Building a superpotential for a power plus a logarithm, one function at a time

In the continuum in three dimensions, H = −∇² + V(r) (ħ = 1, mass ½), with V(r) = r + ln r. Bound the lowest level E with ℓ = 0 and with ℓ = 1 by factorizing H. Errors are relative to the kinetic energy.

Bounds are rounded outwards (lower ones down, upper ones up). Errors come from the printed numbers, unless stated otherwise.

For ℓ = 0 and any φ(r), let A = d/dr − 1/r + φ. On reduced radial functions H = A†A + L, where L = V + φ′ + 2φ/r − φ², so E ≥ inf L (Barta), as A†A ≥ 0. If the solution of Au = 0 has a finite norm and energy, it gives the upper bound ⟨L⟩. Maximizing inf L is a convex problem. Of 32 candidate terms, each step adds the one that does best and can be rounded and proved in interval arithmetic, with near ties going to the shorter formula. A few of the others, picked by rank, are compared with it, using unrounded and uncertified optima. The tables give each step's bounds, L at a few radii, and the time to round and prove the lower bound. Errors are measured from the middle of the node count's interval.

1. Alone, √r leaves an error of 8.7%. Using √(0.5 + r) instead would make it 2.4 times as large, and using a constant instead would make it 5.7 times as large. With φ = 0.96√r, L = 2.4/√r + 0.0784r + ln r ≥ 2.467, tightest at r ≈ 1.2. Here u = r exp(−0.64r^(3/2)).
2. Adding r e^(−0.2r) removes 88% of the error. That gain would be 90% as large with r e^(−0.04r²), under 1% with e^(−r) and under 1% with 1/r. With φ = 0.54√r + 0.454r e^(−0.2r), L = 1.35/√r + 0.7084r + ln r + 1.362e^(−0.2r) − 0.0908r e^(−0.2r) − 0.49032r^(3/2) e^(−0.2r) − 0.206116r²e^(−0.4r) ≥ 2.554, tightest at r ≈ 1.8. Here u = r exp(−0.36r^(3/2) + 11.35e^(−0.2r) + 2.27r e^(−0.2r)).
3. Adding r e^(−2r) removes 50% of the error. That gain would be 70% as large with r e^(−r²), under 1% with e^(−r) and under 1% with 1/r. With φ = 0.2√r + 0.7986r e^(−0.2r) + 0.386r e^(−2r), L = 0.5/√r + 0.96r + ln r + 2.3958e^(−0.2r) − 0.15972r e^(−0.2r) − 0.31944r^(3/2) e^(−0.2r) − 0.63776196r²e^(−0.4r) + 1.158e^(−2r) − 0.772r e^(−2r) − 0.1544r^(3/2) e^(−2r) − 0.6165192r²e^(−2.2r) − 0.148996r²e^(−4r) ≥ 2.5602, tightest at r ≈ 0.76 and 1.9.

A validated node count gives 2.566305 < E < 2.566306, with a kinetic energy near 1.14.
step | lower | error | upper | error | L(0.2) | L(0.68) | L(1.2) | L(1.9) | L(3) | time
1 | 2.467 | 8.7% | 2.5698 | 0.31% | 3.773 | 2.578 | 2.467 | 2.532 | 2.719 | 9 ms
2 | 2.554 | 1.1% | 2.56648 | 0.015% | 2.792 | 2.555 | 2.560 | 2.554 | 2.644 | 30 ms
3 | 2.5602 | 0.54% | 2.56656 | 0.022% | 2.5657 | 2.5607 | 2.5635 | 2.5603 | 2.667 | 90 ms

Refitting without one term multiplies the final unrounded error by ∞ (√r), 3.3 (r e^(−0.2r)) and 1.9 (r e^(−2r)). At step 3 the dual optimum (uncertified), the lowest-energy distribution that these terms can't rule out, puts probabilities 0.011, 0.492 and 0.497 at r ≈ 0.135, 0.740 and 1.86. Its ⟨r⟩ ≈ 1.29 and ⟨V⟩ ≈ 1.43 compare with the true 1.29 and 1.42.

For ℓ = 1, L = V + φ′ + 4φ/r − φ².

1. Alone, √r leaves an error of 6.0%. Using √(0.5 + r) instead would make it 1.8 times as large, and using a constant instead would make it 4.7 times as large. With φ = 0.88√r, L = 3.96/√r + 0.2256r + ln r ≥ 3.943, tightest at r ≈ 1.9. Here u = r² exp(−44r^(3/2)/75).
2. Adding r/√(25 + r²) removes 91% of the error. That gain would be 99% as large with r/(1 + r²). With φ = 0.56√r + 1.18r/√(25 + r²), L = 2.52/√r + 0.6864r + ln r + 5.9/√(25 + r²) − 1.3216r^(3/2)/√(25 + r²) − 1.3924r²/(25 + r²) − 1.18r²/(25 + r²)^(3/2) ≥ 4.024, tightest at r ≈ 1.4 and 3.0. Here u = r² exp(−28r^(3/2)/75 − 1.18√(25 + r²)).
3. Adding r/(0.25 + r²) removes 73% of the error. That gain would be 95% as large with r e^(−r). With φ = 0.67√r + 0.846r/√(25 + r²) − 0.0764r/(0.25 + r²), φ′ = 0.335/√r + 21.15/(25 + r²)^(3/2) + 0.3056(1 + 2r)(2r − 1)/(1 + 4r²)² and L ≥ 4.0299, tightest at r ≈ 1.1 and 2.4.

A validated node count gives 4.0320873 < E < 4.0320874, with a kinetic energy near 1.48.
step | lower | error | upper | error | L(0.5) | L(1.2) | L(1.9) | L(2.7) | L(4) | time
1 | 3.943 | 6.0% | 4.0360 | 0.26% | 5.020 | 4.068 | 3.943 | 4.012 | 4.269 | 10 ms
2 | 4.024 | 0.55% | 4.03219 | 0.0069% | 4.279 | 4.0277 | 4.0266 | 4.0254 | 4.0468 | 50 ms
3 | 4.0299 | 0.15% | 4.032106 | 0.0013% | 4.0678 | 4.0299 | 4.0305 | 4.0306 | 4.0673 | 80 ms

At step 3 the dual optimum (uncertified), the lowest-energy distribution that these terms can't rule out, puts probabilities 0.319 and 0.681 at r ≈ 1.05 and 2.37. Its ⟨r⟩ ≈ 1.95 and ⟨V⟩ ≈ 2.55 compare with the true 1.95 and 2.56.

These factorizations alone put the excitation energy between 1.4634 and 1.4720.